Rabi model with a Kerr term: bounds on ⟨a†a⟩

A doublet (σz = ±1, σ₊ = σ₋† = |↑⟩⟨↓|) couples to an untruncated oscillator a. In units of a's quantum,
H = a†a + 1.5σz + 0.1a†²a² + 0.4(a + a†)(σ₊ + σ₋).
Enclose ⟨a†a⟩ in the lowest of the states that H connects to |0,↓⟩ (no quanta).

Bounds are rounded outwards (lower ones down, upper ones up), and pivots are rounded down. Widths come from the printed numbers.

aσ₊ annihilates |0,↓⟩, and a†σ₊ and a†σ₋ alternately generate |0,↓⟩, |1,↑⟩, |2,↓⟩, |3,↑⟩, |4,↓⟩, …. In this chain d(n) = ⟨n|H|n⟩ and β(n) = ⟨n−1|H|n⟩², counting sites from 0.
|2j,↓⟩: d(2j) = 2j − 1.5 + 0.1(2j)(2j−1) = 0.4j² + 1.8j − 1.5, β(2j) = 0.16(2j).
|2j+1,↑⟩: d(2j+1) = (2j+1) + 1.5 + 0.1(2j+1)(2j) = 0.4j² + 2.2j + 2.5, β(2j+1) = 0.16(2j+1).
Thus d = −1.5, 2.5, 0.7, 5.1, 3.7, 8.5, 7.5, 12.7, … and β = 0, 0.16, 0.32, 0.48, 0.64, 0.8, 0.96, 1.12, ….

The lowest state is a trial state for H + εa†a, whose lowest level therefore obeys E(ε) ≤ E(0) + ε⟨a†a⟩. So E(0) is needed from above, and E(±ε) from below. The state ψ = (50, −5, 1) has Σψ² = 2526 and Σdψ² = −3750 + 62.5 + 0.7 = −3686.8, and the links subtract 2(250√0.16 + 5√0.32) ≥ 205.65, so ⟨H⟩ ≤ (−3686.8 − 205.65)/2526 ≤ −1.5409. Its own value of a†a, (25 + 2)/2526 ≈ 0.0107, is no bound.

For ε = 0.05, d(2j) = 0.4j² + 1.9j − 1.5 and d(2j+1) = 0.4j² + 2.3j + 2.55. For any weight q > 0, a link can lower the energy by at most qψ(n)² + (β/q)ψ(n−1)², by a completed square. So H ≥ diag R, with R(n) = d(n) − q(n) − β(n+1)/q(n+1) and q(0) = 0. The weights q(2j) = 2j and q(2j+1) = 2j+1 give
R(2j) = 0.4j² + 1.9j − 1.5 − 2j − 0.16 = 0.4j² − 0.1j − 1.66,
R(2j+1) = 0.4j² + 2.3j + 2.55 − (2j+1) − 0.16 = 0.4j² + 0.3j + 1.39.
Beyond site 3, R(n) ≥ R(4) = −0.26 ≥ x = −1.5407, so there the pivots of H − x, eliminated inwards by p(n) = d(n) − x − β(n+1)/p(n+1), are at least q(n). From q(4) = 4, rounding down:
p(3): 6.7907 − 0.64/4 → 6.6307
p(2): 2.3407 − 0.48/6.6307 → 2.2683
p(1): 4.0907 − 0.32/2.2683 → 3.9496
p(0): 0.0407 − 0.16/3.9496 → 0.0001
All are positive, so E(0.05) ≥ −1.5407.

For ε = −0.05, d(2j) = 0.4j² + 1.7j − 1.5 and d(2j+1) = 0.4j² + 2.1j + 2.45. The same q gives R(2j) = 0.4j² − 0.3j − 1.66 and R(2j+1) = 0.4j² + 0.1j + 1.29. Beyond site 3, R(n) ≥ R(4) = −0.66 ≥ x = −1.5419, and from q(4) = 4:
p(3): 6.4919 − 0.64/4 → 6.3319
p(2): 2.1419 − 0.48/6.3319 → 2.066
p(1): 3.9919 − 0.32/2.066 → 3.837
p(0): 0.0419 − 0.16/3.837 → 0.0002
So E(−0.05) ≥ −1.5419.

Hence ⟨a†a⟩ ≥ (−1.5407 + 1.5409)/0.05 = 0.004 and ⟨a†a⟩ ≤ (−1.5409 + 1.5419)/0.05 = 0.02. With more digits in the energies, and ⟨a†a⟩ ≈ 0.0119 as the scale:
last site kept | ε | lower | upper | width/⟨a†a⟩
1 | ±0.1 | −0.01 | 1.21 | 103
1 | ±0.01 | −0.16 | 0.18 | 29
1 | ±0.001 | −1.61 | 1.63 | 272
3 | ±0.1 | 0.01142 | 0.01241 | 0.083
3 | ±0.01 | 0.01170 | 0.01206 | 0.030
3 | ±0.001 | 0.0106 | 0.0132 | 0.22
5 | ±0.1 | 0.01143 | 0.01240 | 0.082
5 | ±0.01 | 0.011836 | 0.011932 | 0.0081
5 | ±0.001 | 0.011878 | 0.011889 | 9.2e-4

The curvature −E″(0) ≈ 0.0095 adds about 0.0095|ε| to the width at small ε, while errors in the energies are divided by |ε|. From the row with last site 5 and ε = ±0.001, 0.011878 ≤ ⟨a†a⟩ ≤ 0.011889.